Weighted clusters for the spin-1 bilinear-biquadratic model on the pendant-spin CdSO₄ net, J = (−1, −1, −1), b = 2

Spins 1 sit on the infinite CdSO₄ net with one extra site hanging from every site. Its 3D cell has four sites (A1, A2, B1, B2), and A1(1,0,0) is A1 shifted by (1,0,0) cells. Each cell's six bonds form three symmetry classes:
class 1, J₁ = −1: A1–A1(1,0,0), A2–A2(0,1,0) (making chains)
class 2, J₂ = −1: A1–A2, A1–A2(0,0,1) (making chains)
class 3, J₃ = −1: A1–B2, A2–B1 (to the pendant sites, making dimers)
H = Σ J [Sᵢ·Sⱼ + b (Sᵢ·Sⱼ)²] counts each bond once, with b = 2 and ħ = 1. Bound the ground-state energy per site, e.

Bounds are rounded outwards (lower ones down, upper ones up), and a tiny safety margin can shift even round values. Unless stated otherwise, gaps and percentages come from the printed numbers.

Let c₁, c₂, c₃ be the means of ⟨S·S⟩ over each class and q₁, q₂, q₃ those of ⟨(S·S)²⟩ over each class. Then e = −0.5 c₁ − 0.5 c₂ − 0.5 c₃ − q₁ − q₂ − q₃. One bond has S·S = −2, −1, 1 at total spin 0, 1, 2, with levels −6, −1, −3. Term by term, e ≥ −(3/2) × 6 = −9.0000.

Any state bounds e from above. These repeat a unit along the given cell vectors, perhaps with commuting or disjoint gates on top, so that interval arithmetic can evaluate them on the infinite lattice.
optimized unit | repeated by | e ≤
four unentangled spins | (1,0,0) (0,1,0) (0,0,1) | −6 + 10⁻⁶
two 10-site clusters | (1,2,1) (1,1,−1) (1,−1,0) | −6.1984
two 10-site clusters joined by four 3-site gates | (1,2,1) (1,1,−1) (1,−1,0) | −6.2347

For Anderson's cluster bound, spread one cell's total couplings, −2 for c₁, −2 for c₂, −2 for c₃, −4 for q₁, −4 for q₂ and −4 for q₃, over the matching terms in a cluster, to make an operator W. Averaged over its symmetry copies, ⟨W⟩ = 4e in the ground state, so e ≥ λ/4 for its lowest eigenvalue λ. The weights can be tuned, and other terms added with weights that cancel over equivalent places, since neither changes that average. These are five of 26 clusters tried with tuned weights, each the best trade-off of bound and simplicity in its size range, except IV, picked as a weaker contrast:
I, A1 with its five neighbours: A1, B2, A1(1,0,0), A1(−1,0,0), A2, A2(0,0,1)
II, A1 with its five neighbours and one further site: A1, A1(−1,0,0), A1(1,0,0), A2, A2(0,0,1), B2, B2(−1,0,0)
III, A1 with its five neighbours and two further sites: A1, B2, A1(1,0,0), A1(−1,0,0), A2, A2(0,0,1), B2(1,0,0), B2(−1,0,0)
IV, a class-2 bond with six of its eight neighbours: A1, A2, B1, B2, A1(1,0,0), A1(−1,0,0), A2(0,1,0), A2(0,−1,0)
V, A1 with its five neighbours and four further sites: A1, B2, A1(1,0,0), A1(−1,0,0), A2, A2(0,0,1), B1, B1(0,0,1), B2(1,0,0), B2(−1,0,0)

The table has certified lower bounds on e, with the number of free weights in brackets. The gap is from a row's best bound to the best trial state's energy, relative to 2.2347, that state's depth below the infinite-temperature energy −4.
cluster | sites | bonds by class | equal weights | tuned weights | added pair terms | added four-site terms | gap | seconds
I | 6 | 2+2+1 | −6.6559 | none free | none free | none free | 19% | 0.1
II | 7 | 2+2+2 | −6.7227 | −6.5704 (4) | −6.5512 (10) | −6.5510 (20) | 14% | 0.6
III | 8 | 2+2+3 | −6.7320 | −6.5676 (2) | −6.5507 (4) | none free | 14% | 0.6
IV | 8 | 4+1+2 | −6.6333 | none free | none free | none free | 18% | 0.1
V | 10 | 2+2+5 | −6.6159 | −6.5077 (4) | −6.4597 (8) | not run | 10% | 10
On V, tuned weights close 28% of the gap from −6.6159 and added pair terms 13%. The 7 sites of II beat the 8 of IV by 0.0823.

Number the sites of V from 1 to 10. Each row's terms share its weight evenly.
for | terms | equal weight | mean in a ground state of that W | tuned weight
c₁ | 1–3, 1–4 | −2 | −0.443 | −2
c₂ | 1–5, 1–6 | −2 | −0.443 | −2
c₃ | 1–2 | −0.4 | −0.263 | −0.4
c₃ | 3–9, 4–10 | −0.8 | −1.089 | −0.8
c₃ | 5–7, 6–8 | −0.8 | −1.089 | −0.8
q₁ | 1–3, 1–4 | −4 | 2.315 | −4
q₂ | 1–5, 1–6 | −4 | 2.315 | −4
q₃ | 1–2 | −0.8 | 2.186 | −1.7
q₃ | 3–9, 4–10 | −1.6 | 3.067 | −1.1
q₃ | 5–7, 6–8 | −1.6 | 3.067 | −1.2
Equal weights let q₃ be 2.186 on 1–2 but 3.067 on the equivalent 5–7. Tuning gives these two terms the weights −1.7 and −0.60, and both means become 2.578 in a mixture of the tuned W's lowest states. For total Sᶻ = 0, 1, 2, 3, 4, W's lowest levels are −26.0338, −25.9044, −25.9044, −25.5683, −25.5683, and no other sector goes below the least of them. With these rounded weights, interval Cholesky factorization proves W ≥ −26.0339, so e ≥ −6.5085. The table's −6.5077 comes from a separate certificate, with the weights tuned to seven decimals.

That optimum still tells apart operators that the lattice makes equivalent. Added terms equalize the sets (a) and (b) in turn, each the best of up to four tried, using two of the four further free weights.
set | added terms | mean just before its turn | weight
(a) | (S·S)² on 1–9, 1–10 | 1.917 | −0.7
(a) | (S·S)² on 2–3, 2–4 | 2.149 | 0.7
(b) | (S·S)² on 1–7, 1–8 | 1.933 | −0.7
(b) | (S·S)² on 2–5, 2–6 | 2.231 | 0.7
The ten earlier weights are now −2, −2, −3.4, 0.7, 0.7, −4, −4, −4.8, 0.4, 0.4. With this rounding, W ≥ −25.8409, so e ≥ −6.4603, a gain of 0.0482. With unrounded weights, the two steps bring 40% and 60% of the gain. The table's −6.4597 comes from a separate certificate, with all eight free weights tuned to seven decimals.

The best lower bound is the table's entry for V with added pair terms, whose certificate isn't printed. So −6.4597 ≤ e ≤ −6.2347, which is 0.2347 to 0.4597 below the unentangled state's −6. Diagonalizing 12 sites with periods (2,1,0) (1,−1,0) (0,1,1) gives an uncertified −6.4219.
uncertified mean | optimum of cluster V | best trial state | difference × coefficient in e
c₁ | −0.2696 | −0.1636 | −0.0530
c₂ | −0.2697 | −0.1636 | −0.0531
c₃ | −0.6566 | −0.5965 | −0.0301
q₁ | 2.2145 | 2.0585 | 0.1560
q₂ | 2.2147 | 2.0574 | 0.1573
q₃ | 2.6284 | 2.5808 | 0.0476
The last column adds up to 0.2247, which differs from cluster V's gap of 0.2250 owing to rounding.

Retuning cluster III, without added terms, at other values of b gives these bounds, beside some of its uncertified means:
b | e ≥ | q₁ | q₂ | q₃
0.5 | −2.2501 | 1.00 | 1.00 | 1.00
1 | −3.0001 | 1.79 | 1.79 | 1.79
1.5 | −4.7620 | 2.24 | 2.34 | 2.59
2.5 | −8.3886 | 2.19 | 2.29 | 2.81
3 | −10.2168 | 2.18 | 2.28 | 2.87
4 | −13.8830 | 2.16 | 2.25 | 2.93
Used as a trial state at another b, the original ground state has energy e + (−0.5 q₁ − 0.5 q₂ − 0.5 q₃)(b − 2), which can't be below that row's bound. Since e ≤ −6.2347, b = 4 gives 0.5 q₁ + 0.5 q₂ + 0.5 q₃ ≤ (−13.8830 + 6.2347)/(−2) ≤ 3.825 and b = 1 gives 0.5 q₁ + 0.5 q₂ + 0.5 q₃ ≥ (−3.0001 + 6.2347)/1 ≥ 3.234.